Bounds on the spread of a 8a′ hole in cis-HNPH

HNPH is a chain H–N–P–H′ with dihedral angle τ (0° is cis), with z pointing from N to P and H in the yz plane on the +y side. It has N–H = 1.03 Å, N–P = 1.58 Å, P–H′ = 1.47 Å, ∠HNP = 117°, ∠H′PN = 106° and τ = 0°. Ĥ is the Coulomb Hamiltonian of 8 electrons (16 more are frozen) in 8 orbitals: 8a′² 9a′² 2a″² 10a′² of Hartree–Fock (RHF) in cc-pVDZ, and the 4 virtual combinations closest to the STO-3G space. Its rounded integrals define a finite-basis problem, not the continuum one. Energies are in eV, with totals counted from E(RHF) = −396.301 Eh. The Fock levels are 8a′ −17.10 (38% on N), 9a′ −12.70 (68% on N), 2a″ −11.41 (60% on N), 10a′ −10.65 (51% on P), 3a″ 4.14 (60% on P), 11a′ 10.50 (53% on P), 12a′ 14.13 (52% on P) and 13a′ 17.14. Percentages are uncertified weights of orbitals on atoms and, below, of vectors in excitations i → a of the RHF determinant (only the largest are listed).

ψ is the lowest of 924 ¹A′ states (in Cs). An electron is suddenly removed from 8a′. Bound the probability F(t) that the ion is left less than t above ψ, from k Lanczos steps on the normalized hole state. Their diagonal and off-diagonal elements a_k and b_k are fixed by its first 2k energy moments (ψ comes from an untimed, verified diagonalization). Bounds are rounded outwards. Widths are taken from the printed bounds; other table entries, intermediate steps and diagnostics use unrounded values.

The 8a′ spin orbital has occupation 0.9911, and its hole spreads over 1204 ²A′ states with mean a₁ = 17.487, against Koopmans' 17.10. The variance, b₁² = 3.335², is 16% 2a″ 10a′ → 3a″, 13% 8a′ 2a″ → 3a″ and 12% 8a′² → 13a′. By Cantelli, F(13) ≤ 3.335²/(3.335² + 4.487²) ≈ 0.356 and F(25) ≥ 7.513²/(3.335² + 7.513²) ≈ 0.835.

With a₂ = 33.698 and b₂ = 11.871, the orthonormal polynomials at t = 19 are p₁ = 1.513/3.335 = 0.4537 and p₂ = (−14.698×0.4537 − 3.335)/11.871 = −0.8427. So a line at 19 can hold at most 1/(1 + 0.4537² + 0.8427²) ≈ 0.522. It does so when the Lanczos matrix is extended to 3×3 with the diagonal element 19 − 11.871×0.4537/(−0.8427) ≈ 25.4, which gives the rounded weights 0.4662 at 15.2, 0.5219 at 19 and 0.0119 at 42.4. By the Chebyshev–Markov–Stieltjes inequalities, its weight below t, without and with that line, encloses the true one: F(19) is in [0.466, 0.989]. No gap is needed.

The chain goes on with (a, b) = (41.3, 19.2), (52.1, 25.0), …, and 32 steps take 18 ms. The table bounds F(t), and its last row the most that any cell of a fine partition of the energy axis can hold:
t | k = 1 | k = 2 | k = 4 | k = 8 | k = 16 | k = 32
13 | [0, 0.356] | [0, 0.142] | [0, 0.065] | [0, 0.052] | [0.007, 0.022] | [0.014, 0.015]
15 | [0, 0.643] | [0, 0.425] | [0, 0.320] | [0.002, 0.223] | [0.011, 0.056] | [0.014, 0.015]
16 | [0, 0.835] | [0, 0.744] | [0, 0.715] | [0.005, 0.577] | [0.012, 0.274] | [0.048, 0.058]
17 | [0, 0.980] | [0.001, 0.975] | [0.041, 0.949] | [0.070, 0.934] | [0.377, 0.882] | [0.837, 0.847]
18 | [0.023, 1] | [0.191, 0.986] | [0.341, 0.970] | [0.496, 0.951] | [0.754, 0.897] | [0.844, 0.848]
19 | [0.170, 1] | [0.466, 0.989] | [0.574, 0.978] | [0.717, 0.959] | [0.814, 0.918] | [0.845, 0.861]
21 | [0.525, 1] | [0.746, 0.991] | [0.777, 0.987] | [0.851, 0.973] | [0.865, 0.966] | [0.898, 0.949]
25 | [0.835, 1] | [0.893, 0.996] | [0.904, 0.994] | [0.927, 0.988] | [0.951, 0.981] | [0.960, 0.974]
any one line | ≤ 1 | ≤ 0.98 | ≤ 0.93 | ≤ 0.90 | ≤ 0.85 | ≤ 0.80

Diagonalization (uncertified) finds the main lines 0.039 at 15.65 (89% 2a″ 10a′ → 3a″), 0.79 at 16.60 (76% 8a′ hole), 0.053 at 19.43 (54% 2a″ 10a′ → 3a″) and 0.040 at 21.36 (42% 10a′² → 11a′). The widest interval left, at t = 21, is 0.36 eV from the line at 21.36. By k = 32, at least 20% of the 8a′ hole is provably outside its strongest line.

For each hole, the same bounds on F at a window's two ends bound the weight in it:
hole | occupation | a₁ | b₁ | k | heaviest Ritz line | window | weight in it
8a′ | 0.991 | 17.49 | 3.33 | 32 | 0.792 at 16.60 | 15 to 19 | [0.830, 0.847]
9a′ | 0.992 | 13.06 | 5.20 | 32 | 0.819 at 11.54 | 10 to 14 | [0.818, 0.820]
2a″ | 0.961 | 12.35 | 3.92 | 32 | 0.940 at 11.51 | 10 to 14 | [0.940, 0.941]
10a′ | 0.989 | 10.86 | 4.06 | 32 | 0.891 at 9.96 | 8 to 12 | [0.954, 0.955]